Ground state of 31 particles with the Coulomb repulsion 1/r in a 2D Mexican-hat trap

31 identical classical particles move in 2 dimensions, each with the energy U = ρ⁴/4 − ρ² at distance ρ from the centre. Each of the 465 pairs adds v = 1/r, with r the straight-line distance. Enclose the lowest energy E₀ over all configurations.

Bounds are rounded outwards (lower ones down, upper ones up). Gaps come from the printed bounds.

The tangent in r² at r = 2.71 gives v ≥ 0.5535 − 0.025123r² (rounded outwards). As Σ_pairs r² ≤ 31 Σρ², each particle is left with U − 0.778813ρ² ≥ −3.1642, and E₀ ≥ 159.2. A regular 31-gon at ρ = 2.03 has the distances 0.411, 0.817, 1.215, 1.601, 1.97, 2.319, 2.645, 2.943, 3.211, 3.445, 3.645, 3.807, 3.93, 4.013, 4.055. Unrounded, they give v = 2.435, 1.224, 0.8228, 0.6246, 0.5075, 0.4312, 0.3781, 0.3398, 0.3115, 0.2902, 0.2743, 0.2627, 0.2544, 0.2492, 0.2466, with U = 0.12455, so E₀ ≤ 272.1.

The best of 600 numerical descents (no symmetry), with its particles grouped by ρ, and with distances and energies from the unrounded positions:
particles | ρ | azimuths φ (°) | nearest r | ΣU | Σv within
1 | 0 | – | 1.435 | 0 | 0
11 | 1.437 | 18 51 84 116 149 182 215 247 280 313 346 | 0.75 to 0.78 | −10.99 | 33.80
19 | 2.15 to 2.19 | 0 19 38 57 76 95 114 133 152 170 190 208 227 246 265 284 303 322 341 | 0.7 to 0.72 | 15.60 | 81.36
Pairs between rows add 7.65 (1 with 2), 8.77 (1 with 3), 110.84 (2 with 3). The total, verified and rounded up, gives E₀ ≤ 247.03.

Let K(x, x′) = Σ_m K_m(ρ, ρ′) cos m(φ − φ′). If each K_m is a positive semidefinite form in a few functions of ρ, then Σ_ij K, with i = j included, is a sum of squares. Subtracting it and sharing the one-body terms among the pairs gives E₀ ≥ 465 min [v − 2K(x, x′) + W(x) + W(x′)] with W = [U − K(x, x)]/30. With functions adapted to the trial configuration above, a semidefinite program picks K at sampled positions, and the minimum is then bounded rigorously on small cells, and far out by the growth of U. Its dual, the relaxed optimum, is a pair distribution that no configuration need have. The table gives its (uncertified) particle count and mean ρ in zones cut midway between the rows above. Gaps are relative to 31a|v′(a)| = 43.6, with a = 0.711 the median nearest distance.
functions for m = 0, 1, … | relaxed optimum | lower bound | gap | seconds
4 2 2 1 1 1 | 1.66 at 0.61, 0.56 at 1.4, 28.78 at 1.99 | 224.9 | 51% | 7.9
5 3 3 2 2 2 1 1 1 | 0.19 at 0.54, 4.92 at 1.06, 25.89 at 2.03 | 237.84 | 21% | 9.3
6 5 4 4 3 3 3 2 2 2 1 1 1 1 | 0.23 at 0.48, 8.22 at 1.25, 22.55 at 2.1 | 244.80 | 5.1% | 9.4
9 7 6 6 6 5 5 4 4 4 3 3 3 2 2 1 1 1 1 | 1.19 at 0.51, 10.83 at 1.44, 18.98 at 2.16 | 246.80 | 0.53% | 28
11 9 9 8 8 7 7 7 6 6 5 5 5 4 4 4 3 3 2 2 2 2 1 1 1 1 | 1.01 at 0.04, 10.73 at 1.43, 19.26 at 2.16 | 246.87 | 0.37% | 76

A harmonic costs nothing on a thin ring where its own sum vanishes. On the trial's largest row, the unrounded angles give Σ_ij cos m(φ − φ′) = 0, 0, 0.0001, 0, 2×10⁻⁷, 2×10⁻⁹, 0, 0.04, 0, 0, 0.08, 0, 3×10⁻⁹, 2×10⁻⁹ for m = 1 to 14. Most of the best kernel's gap of 0.16 is lost in passing from sampled positions to whole cells.

The number n of particles with ρ < 0.6875 is 1 in the trial and 1.01 in the best kernel's relaxed optimum. Once n is fixed, pairs with two, one or no particles there can have separate minima. For n = 1 a new kernel gives 30 × 0.5311 + 435 × 0.53097 ≥ 246.90. One more kernel is made for n = 0 and one for n = 2 to 31 together (289 s in all), and each n takes the best bound from any kernel, the earlier ones included:
n | E, at least
0 | 246.92
1 | 246.90
2 | 246.93
3 | 247.04
4 to 31 | 247.16
Bounds above 247.03 rule out all but n = 0 to 2 for a ground state. In all, 246.90 ≤ E₀ ≤ 247.03, a gap of 0.30% against the tangent's 201%.